O(8) quantum rotors on the strained honeycomb lattice

Each site of the infinite strained honeycomb lattice (zigzag chains, joined by vertical bonds) has a unit vector n with 8 components, whose squared angular momentum L² has levels l(l + 6). A site has 2 zigzag bonds and 1 vertical bond.
H = ½ Σ L_i² − 2 Σ_zigzag n_i·n_j − 4 Σ_vertical n_i·n_j.
Bound the ground-state energy per site, e.

Bounds are rounded outwards (lower ones down, upper ones up). Gaps come from the printed bounds.

Write the coupling as −4n·γn, where the matrix γ has 1/4 on zigzag bonds and 1/2 on vertical bonds. Then −1 ≤ γ ≤ 1, and dropping L² gives e ≥ −4. Next give each bond the share |γ_ij| of its ends' kinetic energy. Its ground state is rotation invariant, and there it is |γ_ij| times the pendulum L² − 8 cos θ, with cos θ = n_i·n_j, which is tridiagonal on the zonal harmonics C_l, since cos θ C_l = ((l + 6)C_(l+1) + l C_(l−1))/(2l + 6). Its off-diagonal entries are negative, so putting any positive numbers in place of the C_l bounds it by the least ratio of a row's value to its C_l. Successive ratios C_l/C_(l−1) = 0.135, 0.0963, 0.0723, 0.0647, 1, 1, … give at least −1.082. The shares add up to ½ per site, so e ≥ −0.541.

Completing a square gives L_i² ≥ div F_i − F_i² for any tangent field F_i. For a matrix B = b(γ), let F_i be the part of (Bn)_i tangent to the sphere, and s = n_i·(Bn)_i. Then L_i² ≥ 7(B_ii − s) + s² − (Bn)_i², and s² − 7s ≥ −49/4. What is left of H is a quadratic form in unit vectors, which its extreme eigenvalue bounds, so
e ≥ (7/2) tr b − 49/8 − ½ max(b² + 8γ),
with the trace taken per site and the maximum over −1 ≤ γ ≤ 1. Closed walks, with steps u = 1/4 and v = 1/2, give tr γ² = 2u² + v² = 3/8, tr γ⁴ = 6u⁴ + 8u²v² + v⁴ = 27/128 and tr γ⁶ = 20u⁶ + 54u⁴v² + 18u²v⁴ + v⁶ = 147/1024, while tr γ = tr γ³ = tr γ⁵ = 0.
b = 3.8 − 1.05γ has tr b = 3.8 and b² + 8γ = 14.44 + 0.02γ + 1.1025γ² ≤ 15.563, so e ≥ −0.607.
b = 3.75 − 1.1γ − 0.18γ² has tr b = 3.6825 and b² + 8γ = 14.0625 − 0.25γ − 0.14γ² + 0.396γ³ + 0.0324γ⁴ ≤ 14.117, so e ≥ −0.295.
b = 3.71 − 1.08γ − 0.18γ² − 0.05γ³ has tr b = 3.6425 and b² + 8γ = 13.7641 − 0.0136γ − 0.1692γ² + 0.0178γ³ + 0.1404γ⁴ + 0.018γ⁵ + 0.0025γ⁶ ≤ 13.765, so e ≥ −0.259.
The spherical model's b = √(13.7 − 8γ) has tr b ≥ 3.6381 by Gauss quadrature, so e ≥ −0.242.

From above, independent rotors with |ψ|² = exp(κ cos θ) have ⟨cos θ⟩ = m(κ) = I₄(κ)/I₃(κ) and energy (7/8)κm − 4m². No κ that was tried goes below 0. Let h = 8γn. The Jastrow state |ψ|² = exp(½β Σ n·h) has, by parts, the energy ((7/8)β − ½)⟨n·h⟩. Take β = 0.27. Given the neighbours, n·h has the mean |h|m(β|h|). As m(x)/x falls, |h| ≤ 8, and ⟨h²⟩ ≥ 24 by Griffiths' inequality, ⟨n·h⟩ ≥ 3m(2.16) ≥ 0.7669, and e ≤ −0.202. Let |ψ|² be the distribution of the directions of Gaussian vectors, each component with covariance R = (8 + 8.1 − 8γ)^(−1/2). Their correlation ρ ≥ 0.06722 and 0.1301 across bonds gives ⟨n_i·n_j⟩ = (1225π/4096)ρ ₂F₁(½, ½; 5; ρ²) ≥ 0.06317 and 0.1223. The kinetic energy is ⅛ of the Fisher information under rotations, which forgetting the lengths can't raise. So it is at most 7(R_ii (R⁻¹)_ii − 1) ≤ 0.1836, and e ≤ 0.1836 − 2 × 0.06317 − 2 × 0.1223 ≤ −0.187.

The table collects the lower bounds, by the degree of b. Gaps to −0.202 are relative to the best trial state's |e|, 0.202.
method | e ≥ | gap | seconds
single bonds | −0.541 | 168% | –
degree 1 | −0.607 | 200% | 0.005
degree 2 | −0.295 | 46% | 0.005
degree 3 | −0.259 | 28% | 0.005
degree 5 | −0.242 | 20% | 0.007
degree 8 | −0.242 | 20% | 0.01
square root | −0.242 | 20% | 0.07
So −0.242 ≤ e ≤ −0.202. Second-order perturbation theory gives −(4 + 1/2 × 16)/56 ≈ −0.214, which isn't excluded. Spin waves give −4 + 7/2 × 2.651 ≈ 5.28, above a trial state.

With N components, the coupling scaled as N(N − 1), and the better lower bound's gap relative to the size of the upper bound:
N | factor | e ≥ (bonds) | e ≥ (square root) | e ≤ | state | gap
2 | 1/28 | −0.0200 | −0.0148 | −0.0073 | Jastrow | 103%
3 | 3/28 | −0.0589 | −0.0337 | −0.0219 | Jastrow | 54%
5 | 5/14 | −0.1943 | −0.0942 | −0.0726 | Jastrow | 30%
9 | 9/7 | −0.695 | −0.306 | −0.259 | Jastrow | 18%
16 | 30/7 | −2.320 | −0.968 | −0.861 | Jastrow | 12%
32 | 124/7 | −9.500 | −3.875 | −3.642 | Gaussian | 6.4%